A ground-state mean from energy bounds: a cluster–Ising model on an infinite chain of period four

Each site has a spin ½ with Pauli matrices X, Y, Z, and a string is a product of these. H is the sum of h over all shifts of the site numbers by multiples of 4. Its ground-state energy is e₀ for each copy of h. Enclose ⟨O⟩ in any ground state that those shifts leave unchanged, for
  (a) h = −4Z₄X₅Z₆ − 2Z₁X₂Z₃ − 4Z₂X₃Z₄ − Z₃X₄Z₅ + Z₁Z₂ − 2Z₂Z₃ + 2Z₃Z₄ + Z₄Z₅
    O = −Z₁Z₂ + Z₂Z₃ − Z₃Z₄ − Z₄Z₅
  (b) h = −3Z₄X₅Z₆ − 4Z₁X₂Z₃ − 4Z₂X₃Z₄ − 3Z₃X₄Z₅ + 2X₁X₂ − X₂X₃ + X₃X₄ + X₄X₅
    O = Z₄X₅Z₆ + Z₁X₂Z₃ + Z₂X₃Z₄ + Z₃X₄Z₅
  (c) h = −Z₄X₅Z₆ − 4Z₁X₂Z₃ − 2Z₂X₃Z₄ − Z₃X₄Z₅ + Z₁Z₂ − Z₂Z₃ − 2Z₃Z₄ − Z₄Z₅
    O = Z₄X₅Z₆ + Z₁X₂Z₃ + Z₂X₃Z₄ + Z₃X₄Z₅

Bounds are rounded outwards (lower ones down, upper ones up). Percentages come from the rounded numbers as printed.

(a) For an upper bound, start from the uniform mixture with Z₁X₂Z₃ = Z₂X₃Z₄ = Z₃X₄Z₅ = Z₄X₅Z₆ = 1, repeated every four sites. With c = cos θ and s = sin θ, U = exp(iθG/2) has U†PU = cP + i·sPG if P anticommutes with G. Apply U, with all its repeats, in turn for
  G = Z₂Y₃, c₁ = 12/13, s₁ = −5/13
  G = Z₁Y₂, c₂ = 12/13, s₂ = 5/13
  G = Y₁Z₂, c₃ = 40/41, s₃ = −9/41
Only products of the fixed strings have nonzero means in the starting state, so ⟨Z₄X₅Z₆⟩ = c₃ = 40/41, ⟨Z₁X₂Z₃⟩ = c₂ = 12/13, ⟨Z₂X₃Z₄⟩ = c₁c₂ = 144/169, ⟨Z₃X₄Z₅⟩ = c₁c₃ = 480/533, ⟨Z₁Z₂⟩ = 0, ⟨Z₂Z₃⟩ = s₂ = 5/13, ⟨Z₃Z₄⟩ = s₁ = −5/13, ⟨Z₄Z₅⟩ = s₃ = −9/41. This gives ⟨h⟩ = −4·(40/41) − 2·(12/13) − 4·(144/169) − 480/533 − 2·(5/13) + 2·(−5/13) − 9/41 ≤ −11.8154.

From here on, consider only states that H's shifts leave unchanged, so that a string and its shifts have the same mean. If K = h + λO has ⟨K⟩ ≥ L in every such state, then in a ground state λ⟨O⟩ is at least L minus the trial energy.

For λ = 1, K = −4Z₄X₅Z₆ − 2Z₁X₂Z₃ − 4Z₂X₃Z₄ − Z₃X₄Z₅ − Z₂Z₃ + Z₃Z₄. On any set of mutually anticommuting strings P, Σ⟨P⟩² ≤ 1, because the operator Σ⟨P⟩P has the mean Σ⟨P⟩² and squares to that same number. These inequalities can be added with weights. The weighted sets
  4 × {Z₁X₂Z₃, Z₂Z₃}
  3 × {Z₂X₃Z₄, Z₂Z₃}
  5 × {Z₂X₃Z₄, Z₃Z₄}
  2 × {Z₃X₄Z₅, Z₃Z₄}
  8 × {Z₄X₅Z₆}
add up to 8⟨Z₄X₅Z₆⟩² + 4⟨Z₁X₂Z₃⟩² + 8⟨Z₂X₃Z₄⟩² + 2⟨Z₃X₄Z₅⟩² + 7⟨Z₂Z₃⟩² + 7⟨Z₃Z₄⟩² ≤ 22. By Cauchy–Schwarz, with each squared coupling divided by its coefficient in that sum,
  ⟨K⟩² ≤ 22·(16/8 + 4/4 + 16/8 + 1/2 + 1/7 + 1/7) = 891/7,
so ⟨O⟩ ≥ (−√(891/7) + 11.8154) ≥ 0.533.

For λ = −3/2, K = −4Z₄X₅Z₆ − 2Z₁X₂Z₃ − 4Z₂X₃Z₄ − Z₃X₄Z₅ + (5/2)Z₁Z₂ − (7/2)Z₂Z₃ + (7/2)Z₃Z₄ + (5/2)Z₄Z₅. The weighted sets
  1 × {Z₁X₂Z₃, Z₁Z₂}
  3 × {Z₁X₂Z₃, Z₂Z₃}
  4 × {Z₂X₃Z₄, Z₂Z₃}
  5 × {Z₂X₃Z₄, Z₃Z₄}
  2 × {Z₃X₄Z₅, Z₃Z₄}
  5 × {Z₄X₅Z₆, Z₄Z₅}
  4 × {Z₄X₅Z₆, Z₅Z₆}
add up to 9⟨Z₄X₅Z₆⟩² + 4⟨Z₁X₂Z₃⟩² + 9⟨Z₂X₃Z₄⟩² + 2⟨Z₃X₄Z₅⟩² + 5⟨Z₁Z₂⟩² + 7⟨Z₂Z₃⟩² + 7⟨Z₃Z₄⟩² + 5⟨Z₄Z₅⟩² ≤ 24. By Cauchy–Schwarz,
  ⟨K⟩² ≤ 24·(16/9 + 4/4 + 16/9 + 1/2 + (25/4)/5 + (49/4)/7 + (49/4)/7 + (25/4)/5) = 796/3,
so ⟨O⟩ ≤ (√(796/3) − 11.8154)/(3/2) ≤ 2.983.

Hence 0.533 ≤ ⟨O⟩ ≤ 2.983, which is 31% of [−4, 4]. Numerically (uncertified, on a ring of 12 sites) ⟨O⟩ ≈ 1.185.

(b) For an upper bound, take the uniform mixture with Z₁X₂Z₃ = Z₂X₃Z₄ = Z₃X₄Z₅ = Z₄X₅Z₆ = 1, repeated every four sites. Only products of the fixed strings have nonzero means, so ⟨X₁X₂⟩ = ⟨X₂X₃⟩ = ⟨X₃X₄⟩ = ⟨X₄X₅⟩ = 0. This gives ⟨h⟩ = −3 − 4 − 4 − 3 = −14.

For λ = 2, K = −Z₄X₅Z₆ − 2Z₁X₂Z₃ − 2Z₂X₃Z₄ − Z₃X₄Z₅ + 2X₁X₂ − X₂X₃ + X₃X₄ + X₄X₅. The weighted sets
  10 × {Z₁X₂Z₃, X₁X₂}
  2 × {Z₂X₃Z₄, X₁X₂}
  1 × {Z₂X₃Z₄, X₂X₃}
  6 × {Z₂X₃Z₄, X₃X₄}
  1 × {Z₂X₃Z₄, X₄X₅}
  5 × {Z₃X₄Z₅, X₂X₃}
  5 × {Z₄X₅Z₆, X₄X₅}
add up to 5⟨Z₄X₅Z₆⟩² + 10⟨Z₁X₂Z₃⟩² + 10⟨Z₂X₃Z₄⟩² + 5⟨Z₃X₄Z₅⟩² + 12⟨X₁X₂⟩² + 6⟨X₂X₃⟩² + 6⟨X₃X₄⟩² + 6⟨X₄X₅⟩² ≤ 30. By Cauchy–Schwarz,
  ⟨K⟩² ≤ 30·(1/5 + 4/10 + 4/10 + 1/5 + 4/12 + 1/6 + 1/6 + 1/6) = 61,
so ⟨O⟩ ≥ (−√61 + 14)/2 ≥ 3.094.

From above we keep the trivial ⟨O⟩ ≤ 4.

Hence 3.094 ≤ ⟨O⟩ ≤ 4.000, which is 11% of [−4, 4]. Numerically ⟨O⟩ ≈ 3.926.

(c) For an upper bound, start from the uniform mixture with Z₁X₂Z₃ = Z₂X₃Z₄ = Z₃X₄Z₅ = Z₄X₅Z₆ = 1, repeated every four sites. Apply U, with all its repeats, in turn for
  G = Z₂Y₃, c₁ = 4/5, s₁ = 3/5
  G = Y₁Z₂, c₂ = 15/17, s₂ = 8/17
  G = Y₂Z₃, c₃ = 40/41, s₃ = −9/41
Then ⟨Z₄X₅Z₆⟩ = c₂c₃ = 600/697, ⟨Z₁X₂Z₃⟩ = c₃ = 40/41, ⟨Z₂X₃Z₄⟩ = c₁ = 4/5, ⟨Z₃X₄Z₅⟩ = c₁c₂ = 12/17, ⟨Z₁Z₂⟩ = s₃ = −9/41, ⟨Z₂Z₃⟩ = 0, ⟨Z₃Z₄⟩ = s₁ = 3/5, ⟨Z₄Z₅⟩ = s₂ = 8/17. This gives ⟨h⟩ = −600/697 − 4·(40/41) − 2·(4/5) − 12/17 − 9/41 − 2·(3/5) − 8/17 ≤ −8.9592.

For λ = 1, K = −3Z₁X₂Z₃ − Z₂X₃Z₄ + Z₁Z₂ − Z₂Z₃ − 2Z₃Z₄ − Z₄Z₅. The weighted sets
  4 × {Z₁X₂Z₃, Z₁Z₂}
  4 × {Z₁X₂Z₃, Z₂Z₃}
  5 × {Z₂X₃Z₄, Z₃Z₄}
  2 × {Z₄Z₅}
add up to 8⟨Z₁X₂Z₃⟩² + 5⟨Z₂X₃Z₄⟩² + 4⟨Z₁Z₂⟩² + 4⟨Z₂Z₃⟩² + 5⟨Z₃Z₄⟩² + 2⟨Z₄Z₅⟩² ≤ 15. By Cauchy–Schwarz,
  ⟨K⟩² ≤ 15·(9/8 + 1/5 + 1/4 + 1/4 + 4/5 + 1/2) = 375/8,
so ⟨O⟩ ≥ (−√(375/8) + 8.9592) ≥ 2.112.

For λ = −3, K = −4Z₄X₅Z₆ − 7Z₁X₂Z₃ − 5Z₂X₃Z₄ − 4Z₃X₄Z₅ + Z₁Z₂ − Z₂Z₃ − 2Z₃Z₄ − Z₄Z₅. The weighted sets
  4 × {Z₁X₂Z₃, Z₁Z₂}
  3 × {Z₁X₂Z₃, Z₂Z₃}
  1 × {Z₂X₃Z₄, Z₂Z₃}
  4 × {Z₂X₃Z₄, Z₃Z₄}
  4 × {Z₃X₄Z₅, Z₃Z₄}
  4 × {Z₄X₅Z₆, Z₄Z₅}
add up to 4⟨Z₄X₅Z₆⟩² + 7⟨Z₁X₂Z₃⟩² + 5⟨Z₂X₃Z₄⟩² + 4⟨Z₃X₄Z₅⟩² + 4⟨Z₁Z₂⟩² + 4⟨Z₂Z₃⟩² + 8⟨Z₃Z₄⟩² + 4⟨Z₄Z₅⟩² ≤ 20. By Cauchy–Schwarz,
  ⟨K⟩² ≤ 20·(16/4 + 49/7 + 25/5 + 16/4 + 1/4 + 1/4 + 4/8 + 1/4) = 425,
so ⟨O⟩ ≤ (√425 − 8.9592)/3 ≤ 3.886.

Hence 2.112 ≤ ⟨O⟩ ≤ 3.886, which is 22% of [−4, 4]. Numerically ⟨O⟩ ≈ 3.303.